A moment hierarchy for Fe₇V as a sulfide-bridged trigonal prism with both ends capped

Sites 1, 2, 3, 4 are Fe³⁺ (s = 5/2); sites 5, 6, 7 are Fe²⁺ (s = 2); site 8 is V³⁺ (s = 1). H = Σ J Sᵢ·Sⱼ over 15 bonds (model values, cm⁻¹):
J = 300 on 1–2, 1–3, 1–4, 2–3, 2–4, 3–4
J = 200 on 5–8, 6–8, 7–8
J = 100 on 2–5, 3–6, 4–7, 5–6, 5–7, 6–7
It has 486,000 states and 6 site symmetries. Enclose its ground-state energy E₀.

Bounds, including those in the coupled state's steps, are rounded outwards (lower ones down, upper ones up). Gaps and percentages come from the printed bounds.

Luttinger–Tisza. As a matrix, J + diag(μ) ⪰ 0 for μ = 304 on {1}, 382 on {2,3,4}, 223 on {5,6,7} and 385 on {8}. Then H + ½Σ μSᵢ² is a sum of squares, and E₀ ≥ −½Σ μ s(s+1) = −½(304×8.75 + 3×382×8.75 + 3×223×6 + 385×2) ≥ −8735.8. With s² instead, unentangled states have ⟨H⟩ ≥ −6061.8.

Or split H into solvable pieces and their symmetry images, and add up the minima. S(A) sums the spins on the sites A:
  150 S(1,2,3,4)² ≥ 0
  50 S(5,6,7,8)² ≥ 0
  100 S₅·S(2,8) ≥ −100×2×(7/2 + 1) = −900; likewise S₆·S(3,8) and S₇·S(4,8)
Pairs in several pieces get their full J: 2×100 = 200 on 5–8 (and pairs equivalent by symmetry). Subtract the squares' s(s+1) terms, 600×8.75 + 150×6 + 50×2 = 6250. So E₀ ≥ −3×900 − 6250 = −8950.

From above, couple spins of sizes a and b to c (a ⊗ b → c), step by step. In a coupled state Sᵢ acts as gᵢS(A) (projection theorem), with g = 1 at first. Joining A to B adds the energy K times the product S(A)·S(B), where K = Σ J gᵢgⱼ over the bonds between them:
  Align S(2,3) to 5: g = 1/2, inner bonds 300×6.25 = 1875.
  Align S(5,6) to 4: g = 1/2, inner bonds 100×4 = 400.
  S(5,6) with S₈, 4 ⊗ 1 → 3: product (12 − 20 − 2)/2 = −5, K = 2×200×(1/2) = 200, energy −1000; g scales by (20 − 5)/12 = 5/4 and −1/4.
  S₄ with S(5,6,8), 5/2 ⊗ 3 → 11/2: product (35.75 − 8.75 − 12)/2 = 7.5, K = 0, energy 0; g scales by (8.75 + 7.5)/35.75 = 5/11 and 6/11.
  S(4,5,6,8) with S₇, 11/2 ⊗ 2 → 7/2: product (15.75 − 35.75 − 6)/2 = −13, K = 100×(5/11) + 2×100×(15/44) + 200×(−3/22) = 950/11, energy −12350/11; g scales by (35.75 − 13)/15.75 = 13/9 and −4/9.
  S₁ with S(4…8), 5/2 ⊗ 7/2 → 6: product (42 − 8.75 − 15.75)/2 = 8.75, K = 300×(65/99) = 6500/33, energy 56875/33; g scales by (8.75 + 8.75)/42 = 5/12 and 7/12.
  S(1,4…8) with S(2,3), 6 ⊗ 5 → 1: product (2 − 42 − 30)/2 = −35, K = 2×300×(5/12)×(1/2) + 2×300×(455/1188)×(1/2) + 2×100×(455/1584)×(1/2) > 268.623, energy < −9401.8.
So E₀ ≤ 1875 + 400 − 1000 − 12350/11 + 56875/33 − 9401.8 < −7526.0, with S = 1.

Matrix-product states of spin 1 keeping 10, 30 and 79 multiplets (2 s) certify E₀ ≤ −7693.8, −7719.4 and −7726.8. From below, minimize ⟨H⟩ over moments that obey ⟨O†O⟩ ≥ 0 for O in a growing span of operators, and two commutator conditions that any ground state meets. Quadratics are Sᵢ·Sⱼ, Sᵢ×Sⱼ and the symmetric traceless tensors SᵢᵃSⱼᵇ (also with i = j). Gaps are relative to the best trial energy, −7726.8:
  the identity and the 8 spins, which is Luttinger–Tisza with the best μ (9 moments, <0.1 s): E₀ ≥ −8721.6, gap 13%
  + quadratics on the 15 bonds (78 moments, 0.1 s): E₀ ≥ −7888.7, gap 2.1%
  + quadratics on 27 pairs within distance 2 (100 moments, 0.2 s): E₀ ≥ −7860.9, gap 1.7%
  + quadratics on all 28 pairs (100 moments, 0.2 s): E₀ ≥ −7847.7, gap 1.6%
  + ⟨[H, Sᵢ·Sⱼ×Sₖ]⟩ = 0 (100 moments, 0.1 s): E₀ ≥ −7842.5, gap 1.5%
  + ⟨[O†, [H, O]]⟩ ≥ 0 (100 moments, 0.6 s): E₀ ≥ −7834.5, gap 1.4%
  + Sᵢ(Sⱼ·Sₖ) and Sᵢ·Sⱼ×Sₖ on connected sites (551 moments, 1 s): E₀ ≥ −7766.8, gap 0.52%
So −970.85 ≤ E₀/8 ≤ −965.85. Entanglement gains at least −6061.8 + 7726.8 = 1665 cm⁻¹, and the enclosure's width, 40, is 2.4% of that.

The quadratics gain 873.9 in reaching −7847.7. That bound falls to −7927.7 (9% of the gain lost) without Sᵢ·Sⱼ, falls to −8608.5 (87% of the gain lost) without Sᵢ×Sⱼ and falls to −7848.8 (under 1% of the gain lost) without the tensors.

Uncertified mean ⟨Sᵢ·Sⱼ⟩ in the last relaxation (trial state in brackets), for 25 of the 28 pairs:
  distance 1: −3.00 (−2.82) on 3 pairs like 1–2, −2.48 (−2.66) on 3 pairs like 2–3, −5.66 (−5.58) on 3 pairs like 2–5, −1.82 (−1.74) on 3 pairs like 5–6, −0.98 (−1.01) on 3 pairs like 5–8
  distance 2: 1.55 (1.64) on 3 pairs like 1–5, 1.67 (1.65) on 6 pairs like 2–6
  distance 3: −2.32 (−2.30) on 1–8
The pieces' gap of 16% arises as the trial state's unrounded correlations give 150 S(1,2,3,4)² ≈ 324 against 0, 50 S(5,6,7,8)² ≈ 176 against 0 and 100 S₅·S(2,8) ≈ −659 against −900.

With ⟨H⟩ at most the trial energy, quadratics and commutators certify that in any ground state ⟨Sᵢ·Sⱼ⟩, averaged over the 3 pairs like 2–3, is in [−3.17, −1.7], out of [−8.75, 6.25]. Likewise S(S+1) ≤ 5.5, so the total spin is at most 1.